Electron capture from B⁴⁺ (n = 3) into N⁶⁺ (n = 4)

An electron in ℝ³ has H = −½Δ − 7/r_A − 5/r_B in atomic units, with A and B fixed R apart. In ξ = (r_A+r_B)/R and η = (r_B−r_A)/R, the level 4pσ of NB¹¹⁺ has axial angular momentum m = 0, 2 nodes in ξ and one node in η, and 5dσ has one more in η (the names are those of the united atom). How close do their energies E come for 8 ≤ R ≤ 12?

Bounds are rounded outwards (lower ones down, upper ones up). Percentages and the tables' bounds on the gap come from the printed numbers.

A's n = 4 parabolic state with n₁ = 2, n₂ = 1 has E ≈ −49/32 − 5/R + 30/(7R²) + 360/(49R³), and B's n = 3 state with n₂ = 0 has E ≈ −25/18 − 7/R + 63/(5R²) − 504/(25R³). To order 1/R these uncertified curves meet at 2/(41/288) = 14.0, and with all their terms at 10.2. Their combinations have 1 + 0 = 1 or 2 nodes in η.

With E = −2p²/R², 2r_Ar_B(H−E) is the sum of X = −∂(ξ²−1)∂ + p²(ξ²−1) − 12Rξ on ξ > 1 and Y = −∂(1−η²)∂ + p²(1−η²) − 2Rη on |η| < 1. Both levels use X's third eigenvalue α, with Y's second or third β. Those never coincide, so 4pσ and 5dσ can't cross. As α + β grows with p and vanishes at a level, the level is above a trial energy exactly when α + β > 0 there. On Laguerre and Legendre series, X and Y are diagonal plus a sum of squares. Dropping the squares beyond a cut gives exact floors under α and β, and zeroing the coefficients beyond it gives ceilings.
At R = 9.68415 and p = 9.68415, 4pσ has α ≤ −36.6126 and β ≤ 36.6125, so α + β ≤ −0.0001, and 5dσ has α ≥ −36.61262 and β ≥ 36.61277, so α + β ≥ 0.00015. In Y, 93.78(1−η²) − 19.37η crests at η = −0.10 with the value 94.8, 58.2 above 4pσ's β ≈ 36.6, so the electron has to tunnel from B to A.

At 9.68415, cuts at N Laguerre and L Legendre terms give:
N | L | 4pσ | 5dσ | apart by at least | time
4 | 8 | [−2.17, −1.99] | [−2.03, −1.95] | overlap | 6 ms
4 | 10 | [−2.032, −1.998] | [−2.006, −1.994] | overlap | 7 ms
4 | 12 | [−2.0053, −1.9989] | [−2.0046, −1.9989] | overlap | 8 ms
5 | 14 | [−2.000049, −2.000000] | [−2.000011, −1.999990] | overlap | 7 ms
6 | 16 | [−2.00000453, −2.00000421] | [−1.99999649, −1.99999614] | 0.00000772 | 8 ms
6 | 18 | [−2.00000425, −2.00000424] | [−1.99999618, −1.99999617] | 0.00000806 | 8 ms

From 8 to 12 the two trade places. The last column has each one's probability (uncertified) of being on B's side of the crest in Y's potential.
R | 4pσ | 5dσ | gap ≤ | on B
8 | [−2.107, −2.106] | [−2.088, −2.087] | 0.020 | >0.99, <0.01
9.683 | [−2.000064, −2.000063] | [−2.000050, −2.000049] | 1.5×10⁻⁵ | 0.91, 0.09
9.6838 | [−2.0000217, −2.0000216] | [−2.0000129, −2.0000128] | 8.9×10⁻⁶ | 0.70, 0.30
9.68415 | [−2.000004244, −2.000004243] | [−1.999996172, −1.999996171] | 8.08×10⁻⁶ | 0.50, 0.50
9.6845 | [−1.9999876, −1.9999875] | [−1.9999788, −1.9999787] | 8.9×10⁻⁶ | 0.30, 0.70
9.685 | [−1.999965, −1.999964] | [−1.999953, −1.999952] | 1.3×10⁻⁵ | 0.14, 0.86
12 | [−1.917, −1.916] | [−1.897, −1.896] | 0.021 | <0.01, >0.99

A table says nothing between its rows, but the product RE falls as R grows, by the virial theorem. So on a stretch [x, y] the gap is at least (y × 5dσ's floor at y − x × 4pσ's ceiling at x)/y. For instance,
on [11.88, 12], (11.88×1.92 − 12×1.897)/12 ≥ 0.00380;
on [11.77, 11.88], (11.77×1.923 − 11.88×1.902)/11.88 ≥ 0.00319;
on [11.67, 11.77], (11.67×1.926 − 11.77×1.906)/11.77 ≥ 0.00363;
on [9.684156, 9.684171], (9.684156×2.0000039 − 9.684171×1.9999952)/9.684171 ≥ 5.60×10⁻⁶;
on [9.684141, 9.684156], (9.684141×2.0000046 − 9.684156×1.9999959)/9.684156 ≥ 5.60×10⁻⁶;
on [9.684126, 9.684141], (9.684126×2.0000054 − 9.684141×1.9999967)/9.684141 ≥ 5.60×10⁻⁶;
on [8.071, 8.145], (8.071×2.101 − 8.145×2.079)/8.145 ≥ 0.00291;
on [8, 8.071], (8×2.106 − 8.071×2.084)/8.071 ≥ 0.00347.
413 stretches prove a gap of at least 5.00×10⁻⁶, 620 stretches (5.6 s) prove 7.50×10⁻⁶, and 1019 stretches (9.4 s) prove 7.95×10⁻⁶. So the least gap is in [7.95×10⁻⁶, 8.08×10⁻⁶], which fixes it to 1.6%; its top end is 0.00058% of B⁴⁺'s n = 3 binding energy.